The low levels of an electron and 3 charges in a line

Nuclei 1–3, of charges 0.25, 6, 0.25, are fixed on the z axis at −3, 0 and 3. An electron in ℝ³, at distances r₁, r₂, r₃ from them, has H = −½Δ − 0.25/r₁ − 6/r₂ − 0.25/r₃ in atomic units. Which levels lie below −1.62, and in what order?

Bounds are rounded outwards (lower ones down, upper ones up). Gaps come from the printed bounds.

The point group D∞h makes the sites within {1,3} equivalent. Sectors with axial angular momentum 0, 1, 2 are σ, π, δ, and g or u is the parity; πu, πg and δg are 2-fold. The second level of σg is called 2σg. One s orbital on each of the 3 sites spans 2×σg and σu, and the 9 p orbitals span σg, 2×σu, 2×πu and πg.

Charge 6 alone has shells at −18, −9/2 and −2, and the others add −0.167 at its site. First-order perturbation theory within each shell is uncertified, and its states, described in brackets, needn't resemble the true ones. Matched to each sector's levels by rank, it puts 1σg (1s) near −18.17, 1σu (2p) near −4.673, 2σg (2s) near −4.667, 1πu (2p) near −4.664, 3σg (mostly 3d) near −2.210, 2σu (3p) near −2.197, 1πg (3d) near −2.169, 1δg (3d) near −2.150, 2πu (3p) near −2.148 and 4σg (mostly 3s) near −2.146.

By Birman–Schwinger, the levels below −(1.8)²/2 are as many as the eigenvalues above 1.8 of Σ ZᵢPᵢₙ/n, where Zᵢ is site i's charge and Pᵢₙ projects on its shell n of Sturmians (hydrogen orbitals with exponent 1.8) in the inner product of −½Δ + 1.62. Past shell N, replacing 1/n by 0 can only lower that count, and by 1/(N+1) only raise it. The larger count is finite once 6.5/(N+1) < 1.8, from N = 3 on. Interval arithmetic gives these numbers of levels in each sector, and of states in all:
N | σg | σu | πu | πg | δg | others | states | time
2 | ≥2 | ≥1 | ≥1 | ≥0 | ≥0 | ≥0 | ≥5 | 20 ms
3 | 4 | 2 | 2 | 1 | 1 | 0 | 14 | 50 ms
Once angular momentum 3 has no level, the centrifugal term empties all higher ones. So exactly 14 states, not counting spin, lie below −1.62.

Moving the exponent from 1.8 until a count changes encloses each level E.
level | N=4 (0.2 s) | N=8 (0.1 s) | N=20 (3.5 s) | functions | last gap/(−E)
1σg | [−18.61, −17.99] | [−18.34, −18.00] | [−18.192, −18.130] | 320 | 0.3%
2σg | [−4.82, −4.53] | [−4.724, −4.638] | [−4.679, −4.653] | 320 | 0.6%
3σg | [−2.29, −2.12] | [−2.227, −2.192] | [−2.2155, −2.2108] | 320 | 0.2%
4σg | [−2.22, −2.04] | [−2.167, −2.130] | [−2.152, −2.141] | 320 | 0.5%
1σu | [−4.82, −4.52] | [−4.703, −4.608] | [−4.6748, −4.6681] | 310 | 0.1%
2σu | [−2.28, −2.12] | [−2.222, −2.170] | [−2.2028, −2.1965] | 310 | 0.3%
1πu | [−4.81, −4.50] | [−4.693, −4.598] | [−4.6655, −4.6588] | 290 | 0.1%
2πu | [−2.23, −2.06] | [−2.172, −2.117] | [−2.1509, −2.1443] | 290 | 0.3%
1πg | [−2.23, −2.07] | [−2.176, −2.145] | [−2.16901, −2.16823] | 280 | 0.04%
1δg | [−2.21, −2.01] | [−2.157, −2.127] | [−2.15042, −2.14964] | 261 | 0.04%
Of 37 pairs of levels in different sectors, these columns order 20, 25 and 32. N = 20 proves 1σg < (2σg, 1σu, 1πu, not fully ordered) < 3σg < 2σu < 1πg < (4σg, 2πu, 1δg, not fully ordered).

The counts are also what Lehmann's method needs. If (H−λ)(H+1.62) is negative on the span of m independent trial functions of a sector, the top m of its counted levels lie above λ. With Ritz's upper bounds, even-tempered s, p, d and f Gaussians of that symmetry give
1σg in [−18.16730, −18.16664], 2σg in [−4.66741, −4.66667], 3σg in [−2.2146, −2.2128] and 4σg in [−2.1479, −2.1458] (105 functions, 4.0 s);
1σu in [−4.67317, −4.67282] and 2σu in [−2.2022, −2.2006] (81 functions, 3.1 s);
1πu in [−4.66397, −4.66350] and 2πu in [−2.1511, −2.1486] (47 functions, 2.1 s);
1δg in [−2.1525, −2.1500] (22 functions, 0.5 s).
Taking the better of each pair of bounds, 1σg < 1σu < 2σg < 1πu < 3σg < 2σu < 1πg < (2πu, 1δg, overlapping) < 4σg.

The first excitation, to 1σu, costs between 13.4 and 13.5. Among the pairs of levels in different sectors that the first-order estimate orders, these bounds confirm 36 and reverse none.

With all lengths times 0.5, N = 20 gives 1σg in [−18.343, −18.319], 1σu in [−4.8773, −4.8760], 2σg in [−4.837, −4.823], 1πu in [−4.8096, −4.8082], 3σg in [−2.3869, −2.3857], 2σu in [−2.3061, −2.3043], 1πg in [−2.285680, −2.285593], 1δg in [−2.238912, −2.238827], 2πu in [−2.2232, −2.2215] and 4σg in [−2.2246, −2.2167]. These enclosures don't show that any pair changes order.